A lower bound worked in full for singlet H₂NP with P–N at 2 Å, (4e, 4o)

The model geometry, chosen for the singlet, is planar C2v, with these bond lengths in Å: P–N 1.64; each N–H 1.02. Angle: H1–N–H2 112°. From there P–N is set to 2 Å, the pieces moving rigidly. H is the Coulomb Hamiltonian of 4 electrons in the 4 natural orbitals of a ¹A₁ CASSCF/cc-pVDZ solution, with 10 inner orbitals (6 a₁, 2 b₁, 2 b₂) kept full.

Orbitals (C2v labels; main atomic weights):
1 (a₁): σ(P–N); N 2p 47%, P 3p 35%
2 (b₂): P 3p
3 (b₁): P 3pπ
4 (a₁): σ*(P–N); P 3p 57%, N 2p 24%

With E_pq = Σ_σ a†_pσ a_qσ, and leaving out the constant energy of the nuclei and inner orbitals, H = Σ h_pq E_pq + ½ Σ (pq|rs)(E_pq E_rs − δ_qr E_ps). The integrals below, rounded to whole millihartrees (mEh), define this finite model, whose lower bounds say nothing about the continuum. Those not related to them by permutation symmetry are zero.
h₁₁ = −1739, h₂₂ = −1326, h₃₃ = −1319, h₄₄ = −1215, h₁₄ = 41
(11|11) = 564, (22|22) = 415, (33|33) = 400, (44|44) = 552, (11|22) = 311, (11|33) = 323, (11|44) = 539, (22|33) = 361, (22|44) = 344, (33|44) = 353
(12|12) = 10, (13|13) = 9, (14|14) = 160, (23|23) = 22, (24|24) = 17, (34|34) = 17
(11|14) = −130, (12|24) = 10, (13|34) = 6, (14|22) = 54, (14|33) = 37, (14|44) = −105

Enclose its lowest singlet energy E by a trial state and a certificate short enough to check.

Energy bounds are rounded outwards (lower ones down, upper ones up), and floors on eigenvalues and the certificate's constant are rounded down. Gaps come from the printed energies.

The determinant Φ with occupations |2200⟩ has E₀ = 2h₁₁ + 2h₂₂ + (11|11) + (22|22) + 4(11|22) − 2(12|12) = −3927. These orthogonal functions have its spin:
E₄₁²Φ/2, with coupling to Φ (14|14) = 160, lies −2h₁₁ + 2h₄₄ − (11|11) + (44|44) − 4(11|22) + 4(22|44) + 2(12|12) − 2(24|24) = 1154 above it
E₃₂²Φ/2, with coupling to Φ (23|23) = 22, lies −2h₂₂ + 2h₃₃ − (22|22) + (33|33) − 4(11|22) + 4(11|33) + 2(12|12) − 2(13|13) = 49 above it
E₃₁²E₄₂²Φ/4, with coupling to Φ 0
On Φ and these, H − E₀ has the lower triangle [0; 160, 1154; 22, 0, 49; 0, 22, 160, 1189]. The coefficients 1, −0.14, −0.38, 0.05 give E ≤ −3927 − 35.2415/1.1665 ≤ −3957.21. Full CI, which is numerically exact, gives E ≤ −3957.516, so the correlation energy E₀ − E is 30.516 mEh.

On 4 electrons, H is a sum over pairs of K = (h + h′)/3 + v, where h and h′ act on the pair's two electrons and v is their repulsion. A singlet has on average 3 singlet and 3 triplet pairs. Each costs at least K's lowest eigenvalue for its spin (the D condition). The normalized pair 11 has 2×(−1739)/3 + 564 = −595.3, and 12 has (−1739 − 1326)/3 + 311 ± 10. Here are K's blocks, as rounded lower triangles, each with a floor on its eigenvalues that was proved by exact elimination.
Singlet 11, 14, 22, 33, 44: [−595.3; −164.5, −285.7; 10.0, 14.1, −469.0; 9.0, 8.5, 22.0, −479.3; 160.0, −129.2, 17.0, 17.0, −258.0] ≥ −692.1
Singlet 12, 24: [−700.7; 77.7, −486.0] ≥ −725.9
Singlet 13, 34: [−687.3; 56.7, −474.7] ≥ −701.5
Singlet 23: at least −498.7
Triplet 12, 24: [−720.7; −57.7, −520.0] ≥ −736.2
Triplet 13, 34: [−705.3; −44.7, −508.7] ≥ −715.1
Triplet 14: at least −605.7
Triplet 23: at least −542.7
So E ≥ −3×725.9 − 3×736.2 = −4386.3, a gap of 1405% of the correlation energy.

Holes give the Q condition. The full shell has the Fock elements F₁₁ = −1739 + 564 + 2×311 − 10 + 2×323 − 9 + 2×539 − 160 = 992, F₂₂ = −1326 + 415 + 2×311 − 10 + 2×361 − 22 + 2×344 − 17 = 1072, F₃₃ = −1319 + 400 + 2×323 − 9 + 2×361 − 22 + 2×353 − 17 = 1107, F₄₄ = −1215 + 552 + 2×539 − 160 + 2×344 − 17 + 2×353 − 17 = 1615 and F₁₄ = −28, and the energy tr(h + F) = −813. Its 4 holes have −F for h and the same repulsion, and form 3 singlet and 3 triplet pairs.
Singlet 11, 14, 22, 33, 44: [−97.3; −170.6, −170.0; 10.0, 14.1, −299.7; 9.0, 8.5, 22.0, −338.0; 160.0, −135.3, 17.0, 17.0, −524.7] ≥ −595.8
Singlet 12, 24: [−367.0; 73.3, −534.7] ≥ −562.3
Singlet 13, 34: [−367.7; 52.3, −537.3] ≥ −552.2
Singlet 23: at least −343.4
Triplet 12, 24: [−387.0; −53.3, −568.7] ≥ −583.2
Triplet 13, 34: [−385.7; −40.3, −571.3] ≥ −579.8
Triplet 14: −490.0
Triplet 23: at least −387.4
So E ≥ −813 − 3×595.8 − 3×583.2 = −4350.0, a gap of 1286%.

Subtracting squares first does better. Let γ_pq = ⟨E_pq⟩ and Γ_pq,rs = Σ_στ ⟨a†_pσ a†_qτ a_sτ a_rσ⟩ = Γ_qp,sr = Γ_rs,pq in a real state, so that ⟨H⟩ = Σ h_pq γ_pq + ½ Σ (pr|qs) Γ_pq,rs. ‖B‖² is ⟨B†B⟩ summed over any spin components, P†_pq = a†_p↑a†_q↓ + a†_q↑a†_p↓ (one term if p = q), T†_pq creates a normalized triplet pair, and σ_pq = a†_p σ a_q with Pauli's matrices.
s₁ = ‖P†₁₁ − 0.5P†₁₄ + 0.14P†₄₄‖² = 1.5196 − 1.25γ₁₁ − 0.2696γ₄₄ + 1.14γ₁₄ + 0.5Γ₁₁,₁₁ + 0.25Γ₁₄,₁₄ + 0.25Γ₁₄,₄₁ + 0.0098Γ₄₄,₄₄ − Γ₁₁,₁₄ + 0.14Γ₁₁,₄₄ − 0.14Γ₁₄,₄₄
s₂ = ‖T†₁₄‖² = 3 − 1.5γ₁₁ − 1.5γ₄₄ + 0.5Γ₁₄,₁₄ − 0.5Γ₁₄,₄₁
s₃ = ‖σ₁₁ + 0.3σ₂₂ + 0.27σ₃₃ − 0.22σ₁₄‖² = 3γ₁₁ + 0.27γ₂₂ + 0.2187γ₃₃ + 0.1452γ₄₄ − 1.32γ₁₄ − 3Γ₁₁,₁₁ − 0.6Γ₁₂,₁₂ − 1.2Γ₁₂,₂₁ − 0.54Γ₁₃,₁₃ − 1.08Γ₁₃,₃₁ − 0.0968Γ₁₄,₁₄ − 0.0484Γ₁₄,₄₁ − 0.27Γ₂₂,₂₂ − 0.162Γ₂₃,₂₃ − 0.324Γ₂₃,₃₂ − 0.2187Γ₃₃,₃₃ + 1.32Γ₁₁,₁₄ + 0.264Γ₁₂,₂₄ + 0.132Γ₁₂,₄₂ + 0.2376Γ₁₃,₃₄ + 0.1188Γ₁₃,₄₃
s₄ = ‖P†₂₂ + 0.4P†₃₃ + 0.24P†₁₄‖² = 1.2752 − 0.0576γ₁₁ − γ₂₂ − 0.16γ₃₃ − 0.0576γ₄₄ + 0.0576Γ₁₄,₁₄ + 0.0576Γ₁₄,₄₁ + 0.5Γ₂₂,₂₂ + 0.08Γ₃₃,₃₃ + 0.48Γ₁₄,₂₂ + 0.192Γ₁₄,₃₃ + 0.4Γ₂₂,₃₃
s₅ = ‖σ₄₄ + 0.11σ₂₂‖² = 0.0363γ₂₂ + 3γ₄₄ − 0.0363Γ₂₂,₂₂ − 0.22Γ₂₄,₂₄ − 0.44Γ₂₄,₄₂ − 3Γ₄₄,₄₄
s₆ = ‖σ₄₄ + 0.3σ₃₃‖² = 0.27γ₃₃ + 3γ₄₄ − 0.27Γ₃₃,₃₃ − 0.6Γ₃₄,₃₄ − 1.2Γ₃₄,₄₃ − 3Γ₄₄,₄₄
s₇ = ‖P†₁₁ + 0.14P†₄₄ + 0.08P†₂₂ + 0.07P†₃₃‖² = 1.0309 − γ₁₁ − 0.0064γ₂₂ − 0.0049γ₃₃ − 0.0196γ₄₄ + 0.5Γ₁₁,₁₁ + 0.0032Γ₂₂,₂₂ + 0.00245Γ₃₃,₃₃ + 0.0098Γ₄₄,₄₄ + 0.08Γ₁₁,₂₂ + 0.07Γ₁₁,₃₃ + 0.14Γ₁₁,₄₄ + 0.0056Γ₂₂,₃₃ + 0.0112Γ₂₂,₄₄ + 0.0098Γ₃₃,₄₄
s₈ = ‖σ₁₄ − 0.83σ₂₂ + 0.57σ₁₁ − 0.37σ₃₃‖² = 0.9747γ₁₁ + 2.0667γ₂₂ + 0.4107γ₃₃ + 3γ₄₄ + 3.42γ₁₄ − 0.9747Γ₁₁,₁₁ + 0.9462Γ₁₂,₁₂ + 1.8924Γ₁₂,₂₁ + 0.4218Γ₁₃,₁₃ + 0.8436Γ₁₃,₃₁ − 2Γ₁₄,₁₄ − Γ₁₄,₄₁ − 2.0667Γ₂₂,₂₂ − 0.6142Γ₂₃,₂₃ − 1.2284Γ₂₃,₃₂ − 0.4107Γ₃₃,₃₃ − 3.42Γ₁₁,₁₄ + 3.32Γ₁₂,₂₄ + 1.66Γ₁₂,₄₂ + 1.48Γ₁₃,₃₄ + 0.74Γ₁₃,₄₃
s₉ = ‖E₁₄ + 0.14E₄₁ + 0.11E₂₂ − 0.09E₁₁‖² = 0.0277γ₁₁ + 0.0121γ₂₂ + γ₄₄ − 0.18γ₁₄ + 0.0081Γ₁₁,₁₁ − 0.0198Γ₁₂,₁₂ + 1.0196Γ₁₄,₄₁ + 0.0121Γ₂₂,₂₂ − 0.2052Γ₁₁,₁₄ + 0.28Γ₁₁,₄₄ + 0.2508Γ₁₂,₄₂
s₁₀ = ‖P†₂₂ + 0.39P†₃₃ − 0.1P†₁₁‖² = 1.1621 − 0.01γ₁₁ − γ₂₂ − 0.1521γ₃₃ + 0.005Γ₁₁,₁₁ + 0.5Γ₂₂,₂₂ + 0.07605Γ₃₃,₃₃ − 0.1Γ₁₁,₂₂ − 0.039Γ₁₁,₃₃ + 0.39Γ₂₂,₃₃

In ⟨H⟩ − 290.2s₁ − 107.7s₂ − 27s₃ − 48s₄ − 40.7s₅ − 14.7s₆ − 102s₇ − 4s₈ − 119s₉ − 4s₁₀, these coefficients change:
constant: −1.5196×290.2 − 3×107.7 − 1.2752×48 − 1.0309×102 − 1.1621×4 ≥ −935.1
γ₁₁: −1739 + 1.25×290.2 + 1.5×107.7 − 3×27 + 0.0576×48 + 102 − 0.9747×4 − 0.0277×119 + 0.01×4 ≈ −1198.09
γ₂₂: −1326 − 0.27×27 + 48 − 0.0363×40.7 + 0.0064×102 − 2.0667×4 − 0.0121×119 + 4 ≈ −1291.82
γ₃₃: −1319 − 0.2187×27 + 0.16×48 − 0.27×14.7 + 0.0049×102 − 0.4107×4 + 0.1521×4 ≈ −1321.73
γ₄₄: −1215 + 0.2696×290.2 + 1.5×107.7 − 0.1452×27 + 0.0576×48 − 3×40.7 − 3×14.7 + 0.0196×102 − 3×4 − 119 ≈ −1271.57
γ₁₄: 82 − 1.14×290.2 + 1.32×27 − 3.42×4 + 0.18×119 ≈ −205.45
Γ₁₁,₁₁: 282 − 0.5×290.2 + 3×27 − 0.5×102 + 0.9747×4 − 0.0081×119 − 0.005×4 ≈ 169.81
Γ₁₂,₁₂: 311 + 0.6×27 − 0.9462×4 + 0.0198×119 ≈ 325.77
Γ₁₂,₂₁: 10 + 1.2×27 − 1.8924×4 ≈ 34.83
Γ₁₃,₁₃: 323 + 0.54×27 − 0.4218×4 ≈ 335.89
Γ₁₃,₃₁: 9 + 1.08×27 − 0.8436×4 ≈ 34.79
Γ₁₄,₁₄: 539 − 0.25×290.2 − 0.5×107.7 + 0.0968×27 − 0.0576×48 + 2×4 ≈ 420.45
Γ₁₄,₄₁: 160 − 0.25×290.2 + 0.5×107.7 + 0.0484×27 − 0.0576×48 + 4 − 1.0196×119 ≈ 22.51
Γ₂₂,₂₂: 207.5 + 0.27×27 − 0.5×48 + 0.0363×40.7 − 0.0032×102 + 2.0667×4 − 0.0121×119 − 0.5×4 ≈ 196.77
Γ₂₃,₂₃: 361 + 0.162×27 + 0.6142×4 ≈ 367.83
Γ₂₃,₃₂: 22 + 0.324×27 + 1.2284×4 ≈ 35.66
Γ₂₄,₂₄: 344 + 0.22×40.7 ≈ 352.95
Γ₂₄,₄₂: 17 + 0.44×40.7 ≈ 34.91
Γ₃₃,₃₃: 200 + 0.2187×27 − 0.08×48 + 0.27×14.7 − 0.00245×102 + 0.4107×4 − 0.07605×4 ≈ 207.12
Γ₃₄,₃₄: 353 + 0.6×14.7 = 361.82
Γ₃₄,₄₃: 17 + 1.2×14.7 = 34.64
Γ₄₄,₄₄: 276 − 0.0098×290.2 + 3×40.7 + 3×14.7 − 0.0098×102 ≈ 438.36
Γ₁₁,₁₄: −260 + 290.2 − 1.32×27 + 3.42×4 + 0.2052×119 ≈ 32.66
Γ₁₁,₂₂: 10 − 0.08×102 + 0.1×4 = 2.24
Γ₁₁,₃₃: 9 − 0.07×102 + 0.039×4 ≈ 2.02
Γ₁₁,₄₄: 160 − 0.14×290.2 − 0.14×102 − 0.28×119 ≈ 71.77
Γ₁₂,₂₄: 20 − 0.264×27 − 3.32×4 ≈ −0.41
Γ₁₂,₄₂: 108 − 0.132×27 − 1.66×4 − 0.2508×119 ≈ 67.95
Γ₁₃,₃₄: 12 − 0.2376×27 − 1.48×4 ≈ −0.34
Γ₁₃,₄₃: 74 − 0.1188×27 − 0.74×4 ≈ 67.83
Γ₁₄,₂₂: 20 − 0.48×48 = −3.04
Γ₁₄,₃₃: 12 − 0.192×48 ≈ 2.78
Γ₁₄,₄₄: −210 + 0.14×290.2 ≈ −169.37
Γ₂₂,₃₃: 22 − 0.4×48 − 0.0056×102 − 0.39×4 ≈ 0.67
Γ₂₂,₄₄: 17 − 0.0112×102 ≈ 15.86
Γ₃₃,₄₄: 17 − 0.0098×102 ≈ 16
Sharing each, unrounded, among its equal moments gives new integrals, and a new K.
Singlet 11, 14, 22, 33, 44: [−459.10; −25.33, −380.26; 2.24, −2.15, −467.68; 2.02, 1.97, 0.67, −466.91; 71.77, −168.19, 15.86, 16.00, 29.00] ≥ −469.48
Singlet 12, 24: [−469.37; −0.47, −466.60] ≥ −469.45
Singlet 13, 34: [−469.26; −0.49, −467.97] ≥ −469.43
Singlet 23: at least −467.70
Triplet 12, 24: [−539.03; 0.06, −536.42] ≥ −539.04
Triplet 13, 34: [−538.83; 0.16, −537.25] ≥ −538.85
Triplet 14: at least −425.29
Triplet 23: at least −539.02
So E ≥ −935.1 − 3×469.48 − 3×539.04 = −3960.66, a gap of 10%, and with the short trial state −3960.66 ≤ E ≤ −3957.21.

What each square buys, with the weights optimized afresh each time:
square | E ≥ with those up to it | E ≥ with all but it
s₁ | −4235 | −4128.6
s₂ | −4034.2 | −3991.3
s₃ | −4000.0 | −3991.3
s₄ | −3988.2 | −3969.6
s₅ | −3979.5 | −3964.2
s₆ | −3976.3 | −3965.2
s₇ | −3974.7 | −3975.5
s₈ | −3969.4 | −3971.1
s₉ | −3959.8 | −3969.4
s₁₀ | −3959.5 | −3959.8

A semidefinite program over all squares of aa, a†a† and a†a (DQG) certifies −3957.956 (a gap of 1.4%, in 0.02 s). Adding T1 and T2′, the sums of two squares of cubic operators whose three-electron terms cancel, gives −3957.518 (within 0.002 mEh).